Grand potential of free fermions on the CdSO₄ net with two types of bond at T = 1

The infinite CdSO₄ net has sites A and B in each cell (r₁,r₂,r₃). With a bare letter meaning cell 0, the bonds of type 1 are the translates of A–B and A–B(0,0,−1); those of type 2 are the translates of A–A(0,1,0) and B–B(1,0,0). Spinless fermions hop with the one-particle matrix h, whose elements are −2 on type 1 and −1 on type 2, at zero chemical potential. With Boltzmann's constant 1, bound W = −T ln 2 − Ω, where Ω is the grand potential per site.

Bounds are rounded outwards (lower ones down, upper ones up), and the gaps between them come from the printed numbers.

Over h's eigenvalues ε, Ω = ⟨ε⟩/2 − T⟨ln 2cosh(ε/2T)⟩. So W is the mean of g(x) = ln cosh((1/2)√x) over the spectrum of x = h². As a sum of T ln(1 + x/ν²) over Matsubara frequencies ν, g has derivatives of alternating sign. The largest absolute row sum of h is 6, so x ≤ 36.

Summing the squares in a row of hᵏ gives the diagonal of h²ᵏ.
h²: 2×2² + 2×1² = 10; h⁴: 10² + 2×4² + 8×2² + 2×1² = 166; h⁶: 2×32² + 2×19² + 8×8² + 4×4² + 16×2² + 2×1² = 3412; h⁸: 166² + 2×96² + 8×58² + 2×28² + 14×16² + 4×12² + 10×8² + 4×4² + 24×2² + 2×1² = 79430.

For k = 0, 1, …, the moments mₖ = ⟨xᵏ⟩ begin 1, 10, 166, 3412, 79430, 2009340, 53958556, 1515136360. The means of (36 − x)xᵏ begin 26, 194, 2564, 43402, 850140, 18377684.

A Gauss, Radau or Lobatto rule replaces the spectrum by a few weighted nodes with the same moments up to order K, fixing none, one or both ends of x's range as nodes. The others are the roots of a polynomial that is orthogonal under the weight which vanishes at those ends. The rule integrates a Hermite interpolant of g, whose remainder has one sign, so rules with a node at 0 give lower bounds and the others upper bounds.
K = 1: Lobatto gives (13/18) g(0) + (5/18) g(36), so W ≥ 0.641.
   Gauss gives g(10), so W ≤ 0.930.
K = 2: Radau gives (33/83) g(0) + (50/83) g(83/5), so W ≥ 0.819.
   Radau gives (338/371) g(97/13) + (33/371) g(36) ≈ 0.6703 + 0.2054, so W ≤ 0.876.
K = 3: Lobatto gives 0.31448 g(0) + 0.64427 g(1282/97) + 0.041252 g(36) ≈ 0 + 0.741 + 0.095, so W ≥ 0.836.
   Gauss, from the roots of 11x² − 292x + 1094, gives 0.6868 g(4.514) + 0.3132 g(22.03) ≈ 0.331 + 0.521, so W ≤ 0.852.
K = 4: Radau, from the roots of 1641x² − 56977x + 385909, gives 0.2294 g(0) + 0.5928 g(9.223) + 0.17777 g(25.498) ≈ 0 + 0.5170 + 0.3267, so W ≥ 0.8437.
   Radau, from the roots of 7257x² − 157759x + 461473, gives 0.584257 g(3.48333) + 0.394596 g(18.2555) + 0.0211465 g(36) ≈ 0.22428 + 0.57494 + 0.04883, so W ≤ 0.8481.
K = 5: Lobatto, from the roots of 461473x² − 13411108x + 74006339, gives 0.1898 g(0) + 0.5426 g(7.405) + 0.25467 g(21.656) + 0.012968 g(36) ≈ 0 + 0.3967 + 0.4185 + 0.0299, so W ≥ 0.8451.
   Gauss, from the roots of 88545x³ − 3962862x² + 44408489x − 88365338, gives 0.4704 g(2.528) + 0.43072 g(13.972) + 0.09884 g(28.26) ≈ 0.1352 + 0.5166 + 0.1947, so W ≤ 0.8465.

Gaps are relative to the last row's midpoint, W ≈ 0.846, and some odd K are skipped.
K | W ≥ | W ≤ | gap/W
6 | 0.84567 | 0.84609 | 0.050%
7 | 0.84579 | 0.84593 | 0.017%
8 | 0.845847 | 0.845890 | 0.0051%
10 | 0.8458645 | 0.8458692 | 0.00056%
12 | 0.84586650 | 0.84586703 | 6.3×10⁻⁵%
These rules and 14 exact moments took 0.1 s. The high-temperature series begins 5/4 − 83/96 + 853/720 − 135031/64512 ≈ −0.5230, with growing terms from the second on. Over a range of T, K = 8 gives:
T | W ≥ | W ≤
4 | 0.300034 | 0.300035
2 | 0.543001 | 0.543003
1 | 0.845847 | 0.845890
1/2 | 1.0972 | 1.0994
1/4 | 1.246 | 1.259

The derivatives of ½√x tanh(√x/2T) and of √x alternate too. At K = 12, the first gives the energy −1.2714623 ≤ ⟨H − μN⟩ ≤ −1.2714556 per site, hence for the entropy s = (⟨H − μN⟩ − Ω)/T, 0.2675513 ≤ s ≤ 0.2675587. The second gives −1.426 ≤ Ω ≤ −1.410 at T = 0.